Choosing moments to bound the energy of tetradecaheptaene in the Pariser–Parr–Pople model

The molecule is C₁₄H₁₆, with the SMILES C=CC=CC=CC=CC=CC=CC=C. Its 14 carbons, numbered in that order, have one π orbital each, and the 13 bonds are 1–2–…–14. The Hamiltonian is H = −Σ tᵢⱼhᵢⱼ + U Σ nᵢ↑nᵢ↓ + Σ Vᵢⱼ(nᵢ − 1)(nⱼ − 1), where hᵢⱼ = Σσ (c†ᵢσ cⱼσ + h.c.) hops along a bond. The hopping tᵢⱼ is 2.2 eV on 2–3, 4–5, 6–7, 8–9, 10–11 and 12–13, and 2.6 eV on the other bonds, with U = 11.26 eV. The geometry is idealized as flat, with bonds of 1.4 Å and 120° angles; 1–2–3–4, 2–3–4–5, 3–4–5–6, 4–5–6–7, 5–6–7–8, 6–7–8–9, 7–8–9–10, 8–9–10–11, 9–10–11–12, 10–11–12–13 and 11–12–13–14 are trans. The last sum has each pair of atoms once. At r Å apart, Vᵢⱼ is Ohno's form U/√(1 + (Ur/14.4)²) rounded to 0.01 eV, which at the shortest distances gives 7.59 eV at 1.40 Å, 5.25 eV at 2.425 Å and 3.67 eV at 3.704 Å.

E₀ is the lowest energy of this finite lattice model with 14 π electrons. Which of 10 families of constraints raise a lower bound on it most cheaply?

Bounds are rounded outwards (lower ones down, upper ones up), and in the table of candidates, shares between 1.5% and 2% are rounded down. Unless stated otherwise, gaps and percentages come from the printed numbers.

The Hückel levels are ±4.697, ±4.393, ±3.902, ±3.247, ±2.463, ±1.601 and ±0.779 eV, so 14 free electrons close a shell below a gap of 1.558 eV, at a total of −42.16 eV. With the interaction, the best determinant found, which breaks spin symmetry with |n↑ − n↓| up to 0.28, gives E₀ ≤ −27.784 eV, and a matrix-product state of bond dimension 200 gives E₀ ≤ −30.016 eV. Their difference, 2.232 eV, serves as the correlation energy.

A ground state makes the matrix ⟨A†B⟩ positive semidefinite for A, B in any list of operators, and has ⟨A†(Σnᵢ − 14)⟩ = 0, so the least ⟨H⟩ under these conditions is a lower bound. The first list has 1, cᵢσ, nᵢ, nᵢ↑nᵢ↓, cᵢ↑cᵢ↓, the spins Sᵢ and their adjoints. Averaging over spin rotations, particle–hole conjugation and the twofold symmetry of H leaves 231 unknown moments, and the bound is −42.164 eV, which up to rounding is no better than dropping the interaction. No state has the optimal moments found. They make atom 2 empty, single and double with probabilities p₀ = 0.000, p₁ = 1.000 and p₂ = 0.000, for which Cauchy–Schwarz limits √(⟨h₁₂⟩² + ⟨h₂₃⟩²) to √(8p₁)(√p₀ + √p₂) = 0.00, yet they have √(1.800² + 0.851²) = 1.99.

At atom 2 the equations of motion are
  [c₂↑, H] = −2.6c₁↑ − 2.2c₃↑ + 11.26n₂↓c₂↑ + φc₂↑,
  [n₂↓c₂↑, H] = 11.26n₂↓c₂↑ + φn₂↓c₂↑ − 2.6(n₂↓c₁↑ − S⁻₂c₁↓ + c†₁↓c₂↑c₂↓) − 2.2(n₂↓c₃↑ − S⁻₂c₃↓ + c†₃↓c₂↑c₂↓),
where φ = 7.59(n₁ − 1) + 7.59(n₃ − 1) + 5.25(n₄ − 1) + 3.67(n₅ − 1) + … is the potential of the other atoms.
They suggest some of these 10 candidates, each taken together with adjoints, spin-rotated images and i ↔ j:
- Hubbard operators: nᵢ↓cᵢ↑ on the 14 atoms
- singlet pairs: cᵢ↑cⱼ↓ − cᵢ↓cⱼ↑ on the 13 bonds
- triplet pairs: cᵢ↑cⱼ↑ on the 13 bonds
- spin-dressed electrons: Sᶻᵢcⱼ↑ + S⁻ᵢcⱼ↓ on the 13 bonds
- pair-dressed holes: c†ⱼ↓cᵢ↑cᵢ↓ on the 13 bonds
- exchange operators: Sᵢ·Sⱼ on the 13 bonds
- spin-dressed Hubbard operators: Sᶻᵢ(nⱼ↓ − ½)cⱼ↑ + S⁻ᵢ(nⱼ↑ − ½)cⱼ↓ on the 13 bonds
- distant charge dressings: nᵢcₖ↑ on the 12 pairs i, k two bonds apart
- distant pair dressings: c†ₖ↓cᵢ↑cᵢ↓ on the 12 pairs i, k two bonds apart
- three-site operators: the spin-½ parts of c†cc, one factor per atom, on the 12 connected triples

Each round tries every candidate left. The table gives the share of the remaining gap that it closes, and in brackets the moments that it adds. Of those that close at least 2% and a third of the round's largest share, the best per added moment is kept. A row ends when its family is kept, and too large means over 3500 moments. We stop after six rounds. Figures for sets whose bounds aren't printed use unrounded values.

candidate | round 1 | round 2 | round 3 | round 4 | round 5 | round 6
Hubbard operators | 64% (70)
singlet pairs | 38% (42) | 0% (42) | 0% (42) | 1% (42) | 2% (36) | 5% (25)
triplet pairs | 0% (42) | 0% (42) | 0% (42) | 0% (42) | 0% (36) | 2% (25)
spin-dressed electrons | 0% (163) | 7% (234) | 7% (367)
pair-dressed holes | 40% (150) | 1.8% (228) | 3% (361) | 3% (482)
exchange operators | 0% (120) | 0% (120) | 0% (120) | 0% (120) | 0% (120) | 0% (120)
spin-dressed Hubbard operators | 0% (175) | 2% (234) | 1.5% (361) | 1.9% (470) | 1% (602) | too large
distant charge dressings | 0% (145) | 12% (217)
distant pair dressings | 0% (150) | 6% (222) | 2% (361) | 1.9% (494) | 1.8% (603) | too large
three-site operators | 0% (762) | 2% (954) | 7% (1325) | 8% (1675) | 7% (1996)

round | added | moments | largest block | seconds for the kept set | E₀ ≥ | gap/correlation energy
1 | Hubbard operators | 301 | 14 | 0.1 | −34.380 | 196%
2 | distant charge dressings | 518 | 26 | 0.3 | −33.856 | 172%
3 | spin-dressed electrons | 885 | 39 | 1.1 | −33.577 | 160%
4 | pair-dressed holes | 1367 | 52 | 2.5 | −33.464 | 154%
5 | three-site operators | 3363 | 88 | 32 | −33.218 | 143%
6 | singlet pairs | 3388 | 88 | 28 | −33.055 | 136%

The distant charge dressings work together with the Hubbard operators: they raise the bound by under 0.001 eV in round 1, but by 0.524 eV in round 2. Once the Hubbard operators are in, the gain from pair-dressed holes falls from 4.844 eV to 0.083 eV. Leaving one family out of the final set multiplies its gap by 1.02 (Hubbard operators), 1.09 (distant charge dressings), 1.12 (spin-dressed electrons), 1.02 (pair-dressed holes), 1.11 (three-site operators) and 1.05 (singlet pairs).

Here are some uncertified moments of the optima found, beside the symmetry-averaged trial state's. Spin correlations are left out where the energy needn't fix them yet.

moment | round 1 | round 2 | round 6 | trial state
⟨n₁↑n₁↓⟩ | 0.142 | 0.145 | 0.165 | 0.163
⟨n₂↑n₂↓⟩ | 0.194 | 0.179 | 0.190 | 0.182
⟨n₃↑n₃↓⟩ | 0.183 | 0.186 | 0.196 | 0.179
⟨n₄↑n₄↓⟩ | 0.183 | 0.185 | 0.199 | 0.181
⟨n₅↑n₅↓⟩ | 0.185 | 0.191 | 0.200 | 0.181
⟨h₁₂⟩ | 1.658 | 1.652 | 1.686 | 1.765
⟨h₂₃⟩ | 0.940 | 0.908 | 0.834 | 0.671
⟨h₃₄⟩ | 1.498 | 1.531 | 1.579 | 1.650
⟨h₄₅⟩ | 0.991 | 0.948 | 0.897 | 0.714
⟨h₅₆⟩ | 1.479 | 1.522 | 1.550 | 1.632
⟨S₁·S₂⟩ | – | – | −0.407 | −0.442
⟨S₂·S₃⟩ | – | – | −0.101 | −0.075
⟨S₃·S₄⟩ | – | – | −0.327 | −0.390
⟨S₄·S₅⟩ | – | – | −0.114 | −0.084

The mean occupations per one-electron orbital, each rounded on its own, are:

level | round 1 | round 2 | round 6 | trial state
−4.697 | 1.992 | 1.985 | 1.975 | 1.972
−4.393 | 1.991 | 1.983 | 1.973 | 1.967
−3.902 | 1.988 | 1.978 | 1.970 | 1.958
−3.247 | 1.981 | 1.974 | 1.966 | 1.941
−2.463 | 1.962 | 1.958 | 1.957 | 1.911
−1.601 | 1.907 | 1.917 | 1.943 | 1.860
−0.779 | 1.699 | 1.810 | 1.899 | 1.824
0.779 | 0.301 | 0.190 | 0.101 | 0.176
1.601 | 0.093 | 0.083 | 0.057 | 0.140
2.463 | 0.038 | 0.042 | 0.043 | 0.089
3.247 | 0.019 | 0.026 | 0.034 | 0.059
3.902 | 0.012 | 0.022 | 0.030 | 0.042
4.393 | 0.009 | 0.017 | 0.027 | 0.033
4.697 | 0.008 | 0.015 | 0.025 | 0.028

With the multipliers checked in interval arithmetic, the families kept give −33.055 ≤ E₀ ≤ −30.016 eV.